Barta and Temple with polynomials for a Coulomb-plus-quadratic potential in a ball

(a) A particle in the unit ball, with ψ = 0 on the boundary, has H = −∇² + V with V = 1/r + 2r² (ħ²/2m = 1). E₀ is its lowest energy with angular momentum ℓ = 1. Enclose E₀.
(b) As in (a), with V = 2/r + 2r².
(c) As in (a), with V = 6/r + 2r².

Bounds are rounded outwards (lower ones down, upper ones up), the second level without V is rounded down, and energy variances are rounded up. Gaps and percentages come from the rounded numbers as printed.

(a) Writing ψ = rYf(r), with Y a spherical harmonic, makes f a radial function in 5 dimensions, with ∇²f = f″ + 4f′/r and weight r⁴.

If f > 0 inside, Barta's inequality gives E₀ ≥ inf U, where U = Hf/f.

For f = (1 − r)(1 − r/2) = 1 − 3r/2 + r²/2, Hf = 7/r − 13/2 + r/2 + 2r² − 3r³ + r⁴, and
  r(2 − r)(1 − r)(U − 20) = 14 − 53r + 61r² − 16r³ − 6r⁴ + 2r⁵ = (r − 5/8)²[2r(r − 7/8)² + (2291/64 − 363r/16)] + 69/4096 + 21r/2048 + r²/8 ≥ 0
so E₀ ≥ 20.

For f = (1 − r)(1 − r²/2) = 1 − r − r²/2 + r³/2, Hf = 5/r + 4 − 19r/2 + 5r²/2 − 2r³ − r⁴ + r⁵, and
  r(2 − r²)(U − 107/5) = 10 − 124r/5 − r² + 127r³/5 − 2r⁵ = (r − 3/5)²[r(1 − r)(22/5 + 2r) + 471r/25 + 3469/125] + 29/3125 + 17r/125 ≥ 0
so E₀ ≥ 107/5 = 21.4.

Without V the second level of this sector is j² > 59, with j the second zero of the Bessel function of order 3/2. As
  r(V − 75/32) = 1 − 75r/32 + 2r³ = (r − 5/8)²(5/2 + 2r) + 3/128 ≥ 0
H's second level is E₁ ≥ 59 + 75/32 > 61 = ρ. If E₁ ≥ ρ, then (H − E₀)(H − ρ) ≥ 0, so a state of mean energy η < ρ and variance σ² gives Temple's bounds η − σ²/(ρ − η) ≤ E₀ ≤ η.

For f = 1 − 3r/2 + r²/2, (H − 23)f = 7/r − 59/2 + 35r − 19r²/2 − 3r³ + r⁴. Averaging over the normalized measure, ⟨rⁿ⟩ = 5/(n + 5). Then
  ‖f‖² = ⟨1 − 3r + 13r²/4 − 3r³/2 + r⁴/4⟩ = 1 − 5/2 + 65/28 − 15/16 + 5/36 = 23/1008
  (f, (H − 23)f) = ⟨7/r − 40 + 331r/4 − 307r²/4 + 115r³/4 + 3r⁴/4 − 3r⁵ + r⁶/2⟩ = 35/4 − 40 + 1655/24 − 1535/28 + 575/32 + 5/12 − 3/2 + 5/22 = −1/2464
  ‖(H − 23)f‖² = ⟨49/r² − 413/r + 5441/4 − 2198r + 3487r²/2 − 474r³ − 715r⁴/4 + 127r⁵ − 10r⁶ − 6r⁷ + r⁸⟩ = 245/3 − 2065/4 + 5441/4 − 5495/3 + 17435/14 − 1185/4 − 3575/36 + 127/2 − 50/11 − 5/2 + 5/13 = 11545/18018
so η = 23 + (−1/2464)/(23/1008) = 11629/506 and σ² = (11545/18018)/(23/1008) − (9/506)² < 28.1. Thus E₀ ≥ 11629/506 − 28.1/(61 − 11629/506) > 22.24.

So 22.24 ≤ E₀ ≤ 22.99, a gap of 3.7% of the kinetic energy (20.2). Numerically (uncertified) E₀ ≈ 22.788. On the same scale the lower bounds 20.00, 21.40 and 22.24 miss it by 14%, 6.9% and 2.7%, and the upper by 1.0%.

(b) For f = (1 − r)(1 − r/2) = 1 − 3r/2 + r²/2, Hf = 8/r − 8 + r + 2r² − 3r³ + r⁴, and
  r(2 − r)(1 − r)(U − 65/3) = 16 − 178r/3 + 67r² − 53r³/3 − 6r⁴ + 2r⁵ = (r − 2/3)²[2r(r − 5/6)² + (501/16 − 439r/18)] + (2809/432)(r − 30/53)² ≥ 0
so E₀ ≥ 65/3 > 21.66.

For f = (1 − r)(1 + 2r/3 − r²) = 1 − r/3 − 5r²/3 + r³, Hf = 10/(3r) + 16 − 64r/3 + 4r² − 2r³/3 − 10r⁴/3 + 2r⁵, and
  r(3 + 2r − 3r²)(U − 93/4) = 10 − 47r/4 − 105r²/2 + 303r³/4 + 4r⁴ − 6r⁵ = (r − 3/5)²[r(1 − r)(46/5 + 6r) + 6487r/100 + 692/125] + 32(r − 1/2)² + 22/3125 + 57r/250 ≥ 0
so E₀ ≥ 93/4 = 23.25.

As
  r(V − 15/4) = 2 − 15r/4 + 2r³ = 2r(r − 3/4)² + 3(r − 13/16)² + 5/256 ≥ 0
H's second level is E₁ ≥ 59 + 15/4 > 62 = ρ.

For f = 1 − 3r/2 + r²/2, (H − 25)f = 8/r − 33 + 77r/2 − 21r²/2 − 3r³ + r⁴. Averaging over the normalized measure, ⟨rⁿ⟩ = 5/(n + 5). Then
  ‖f‖² = ⟨1 − 3r + 13r²/4 − 3r³/2 + r⁴/4⟩ = 1 − 5/2 + 65/28 − 15/16 + 5/36 = 23/1008
  (f, (H − 25)f) = ⟨8/r − 45 + 92r − 339r²/4 + 32r³ + r⁴/4 − 3r⁵ + r⁶/2⟩ = 10 − 45 + 230/3 − 1695/28 + 20 + 5/36 − 3/2 + 5/22 = −2/693
  ‖(H − 25)f‖² = ⟨64/r² − 528/r + 1705 − 2709r + 8509r²/4 − 1189r³/2 − 747r⁴/4 + 140r⁵ − 12r⁶ − 6r⁷ + r⁸⟩ = 320/3 − 660 + 1705 − 4515/2 + 42545/28 − 5945/16 − 415/4 + 70 − 60/11 − 5/2 + 5/13 = 35965/48048
so η = 25 + (−2/693)/(23/1008) = 6293/253 and σ² = (35965/48048)/(23/1008) − (32/253)² < 32.8. Thus E₀ ≥ 6293/253 − 32.8/(62 − 6293/253) > 23.99.

So 23.99 ≤ E₀ ≤ 24.88, a gap of 4.4% of the kinetic energy (20.2). Numerically (uncertified) E₀ ≈ 24.620. On the same scale the lower bounds 21.66, 23.25 and 23.99 miss it by 15%, 6.8% and 3.1%, and the upper by 1.3%.

(c) For f = (1 − r)(1 − r/2) = 1 − 3r/2 + r²/2, Hf = 12/r − 14 + 3r + 2r² − 3r³ + r⁴, and
  r(2 − r)(1 − r)(U − 83/3) = 24 − 250r/3 + 89r² − 71r³/3 − 6r⁴ + 2r⁵ = (r − 2/3)²[2r(r − 5/6)² + (717/16 − 547r/18)] + (3025/432)(r − 42/55)² ≥ 0
so E₀ ≥ 83/3 > 27.66.

For f = (1 − r)(1 + 2r − 2r²) = 1 + r − 4r² + 2r³, Hf = 2/r + 46 − 60r + 14r² + 2r³ − 8r⁴ + 4r⁵, and
  r(1 + 2r − 2r²)(U − 152/5) = 2 + 88r/5 − 364r²/5 + 314r³/5 + 4r⁴ − 4r⁵ = r(r − 3/5)²[(1 − r)(24/5 + 4r) + 1462/25] + (428/125)(r − 3/4)² + (37/500 − 28r/625) ≥ 0
so E₀ ≥ 152/5 = 30.4.

As
  r(V − 8) = 6 − 8r + 2r³ = (1 − r)[(1 − r)(4 + 2r) + 2] ≥ 0
H's second level is E₁ ≥ 59 + 8 = 67 = ρ.

For f = 1 − r, (H − 32)f = 10/r − 38 + 32r + 2r² − 2r³. Averaging over the normalized measure, ⟨rⁿ⟩ = 5/(n + 5). Then
  ‖f‖² = ⟨1 − 2r + r²⟩ = 1 − 5/3 + 5/7 = 1/21
  (f, (H − 32)f) = ⟨10/r − 48 + 70r − 30r² − 4r³ + 2r⁴⟩ = 25/2 − 48 + 175/3 − 150/7 − 5/2 + 10/9 = 1/63
  ‖(H − 32)f‖² = ⟨100/r² − 760/r + 2084 − 2392r + 832r² + 280r³ − 124r⁴ − 8r⁵ + 4r⁶⟩ = 500/3 − 950 + 2084 − 5980/3 + 4160/7 + 175 − 620/9 − 4 + 20/11 = 3845/693
so η = 32 + (1/63)/(1/21) = 97/3 and σ² = (3845/693)/(1/21) − (1/3)² = 11524/99. Thus E₀ ≥ 97/3 − (11524/99)/(67 − 97/3) = 8287/286 > 28.97.

So 30.40 ≤ E₀ ≤ 32.34, a gap of 9.5% of the kinetic energy (20.4). Numerically (uncertified) E₀ ≈ 31.773. On the same scale the lower bounds 27.66, 30.40 and 28.97 miss it by 20%, 6.7% and 14%, and the upper by 2.8%.